Certifying the spin gap of divinyl ketone in the Pariser–Parr–Pople model

The molecule is C₅H₆O, with the SMILES C=CC(=O)C=C. Its six heavy atoms, numbered in that order, have one π orbital each, and the five bonds are 1–2–3–4, 5–6 and 3–5. The Hamiltonian is H = −t Σ hᵢⱼ + Σ εᵢnᵢ + U Σ nᵢ↑nᵢ↓ + Σ Vᵢⱼ(nᵢ − 1)(nⱼ − 1), where hᵢⱼ = Σσ (c†ᵢσ cⱼσ + h.c.) hops along a bond. Here t = 2.4 eV and U = 11.13 eV. The site energy εᵢ is −4 eV on oxygen 4, and 0 elsewhere. The geometry is idealized as flat, with bonds of 1.4 Å and 120° angles; 1–2–3–5 and 2–3–5–6 are trans. The last sum has each pair of atoms once. At r Å apart, Vᵢⱼ is the Mataga–Nishimoto form U/(1 + Ur/14.4) rounded to 0.01 eV, which at the shortest distances gives 5.35 eV at 1.40 Å, 3.87 eV at 2.425 Å and 3.52 eV at 2.80 Å.

For six π electrons in this finite lattice model, E(S) is the lowest energy with total spin S. Which spin lies lowest, and by how much?

Bounds are rounded outwards (lower ones down, upper ones up, after a tiny safety margin that can shift even round values). Gaps and percentages come from the rounded numbers.

The Hückel levels are −5.7407, −3.0889, −2.4000, 0.4248, 2.4000 and 4.4048 eV, so six free electrons close a shell below a gap of 2.8248 eV. Atom by atom, the frontier orbitals are (0.50, 0.50, 0, 0, −0.50, −0.50) at −2.4000 eV and (0.55, −0.10, −0.54, 0.29, −0.10, 0.55) at 0.4248 eV.

S | multiplets | free electrons | E(S) ≤ (numerical eigenvector)
0 | 175 | −22.46 | −14.371
1 | 189 | −19.63 | −12.474
2 | 35 | −14.15 | −9.843
3 | 1 | −4.00 | −3.999

The trial states suggest Δ = E(1) − E(0) ≈ 1.897 eV, but a positive lower bound on Δ needs a lower bound on E(1) above −14.371 eV. We minimize ⟨H⟩ over moments for which ⟨A†B⟩ is a positive semidefinite matrix, and verify the dual solution in interval arithmetic. The sector enters as ⟨A†Z⟩ = 0 for Z = Σnᵢ − 6 and the total Sᶻ − S and S⁺, which annihilate a multiplet's top state. Moments are averaged over the symmetry (1↔6, 2↔5). Rung 0 draws A and B from 1, cᵢσ, nᵢ, nᵢ↑nᵢ↓, cᵢ↑cᵢ↓ and the spins Sᵢ, and each later rung adds a family, all together with adjoints, spin-rotated images and i ↔ j.

rung | added | moments | seconds | E(0) ≥ | E(1) ≥ | Δ ≥ | Δ ≤
0 | – | 69 and 123 | 0.1 | −20.558 | −18.073 | −3.702 | 8.084
1 | nᵢ↓cᵢ↑ on the 6 atoms | 94 and 173 | 0.1 | −15.542 | −14.039 | 0.332 | 3.068
2 | c†c and cc on all 15 pairs (the D, Q and G conditions) | 270 and 623 | 2.2 | −14.474 | −12.572 | 1.799 | 2.000
3 | Sᶻᵢcⱼ↑ + S⁻ᵢcⱼ↓ on the 5 bonds | 309 and 701 | 2.5 | −14.454 | −12.569 | 1.802 | 1.980
4 | nᵢcⱼ↑ on the 5 bonds | 373 and 834 | 2.9 | −14.425 | −12.553 | 1.818 | 1.951
5 | c†ⱼ↓cᵢ↑cᵢ↓ on the 5 bonds | 457 and 1002 | 3.6 | −14.401 | −12.538 | 1.833 | 1.927
6 | Sᶻᵢcₖ↑ + S⁻ᵢcₖ↓ on the 5 pairs i, k two bonds apart | 551 and 1219 | 5.5 | −14.394 | −12.530 | 1.841 | 1.920
7 | the spin-½ parts of c†cc, one factor per atom, on the 5 connected triples | 821 and 1846 | 19 | −14.378 | −12.502 | 1.869 | 1.904

Rung 1 is the first to prove Δ > 0, and the last bracket is 1.8% as wide as the expected gap. For the other spins, rung 1 without the condition on S⁺ gives E(S) ≥ −10.666 eV for all S ≥ 2. So the ground state is a singlet, and these bounds put every other spin at least 1.869 eV higher. Here the sectors are small enough for verified Cholesky factorizations of H − E. With the numerical eigenvectors they give −14.3715 ≤ E(0) ≤ −14.3714 eV and −12.4743 ≤ E(1) ≤ −12.4742 eV, so 1.8971 ≤ Δ ≤ 1.8973 eV. The differences of each rung's two lower bounds, 1.503, 1.902, 1.885, 1.872, 1.863, 1.864 and 1.876 eV from rung 1 on, are only estimates. At rung 7, a rotation-invariant mixture with only ⟨S²⟩ ≥ 2 has 821 moments and gives E(1) ≥ −13.175 eV, a loss of 0.673 eV. Keeping Sᶻ = 1 but dropping the condition on S⁺ gives −12.503 eV, a loss of 0.001 eV.

Some uncertified moments at rung 7, beside the symmetry-averaged trial states', are:

moment | S = 0, optimum | S = 0, trial | S = 1, optimum | S = 1, trial
⟨Sᶻ₁⟩ | 0.000 | 0.000 | 0.235 | 0.237
⟨Sᶻ₂⟩ | 0.000 | 0.000 | 0.055 | 0.050
⟨Sᶻ₃⟩ | 0.000 | 0.000 | 0.066 | 0.070
⟨Sᶻ₄⟩ | 0.000 | 0.000 | 0.354 | 0.356
⟨h₁₂⟩ | 1.603 | 1.606 | 1.123 | 1.130
⟨h₂₃⟩ | 0.712 | 0.709 | 0.992 | 0.992
⟨h₃₄⟩ | 1.494 | 1.498 | 0.853 | 0.847
electrons per orbital at −3.0889 | 1.724 | 1.725 | 1.250 | 1.249
electrons per orbital at −2.4000 | 1.857 | 1.858 | 1.707 | 1.712
electrons per orbital at 0.4248 | 0.301 | 0.299 | 0.880 | 0.882
electrons per orbital at 2.4000 | 0.130 | 0.130 | 0.289 | 0.287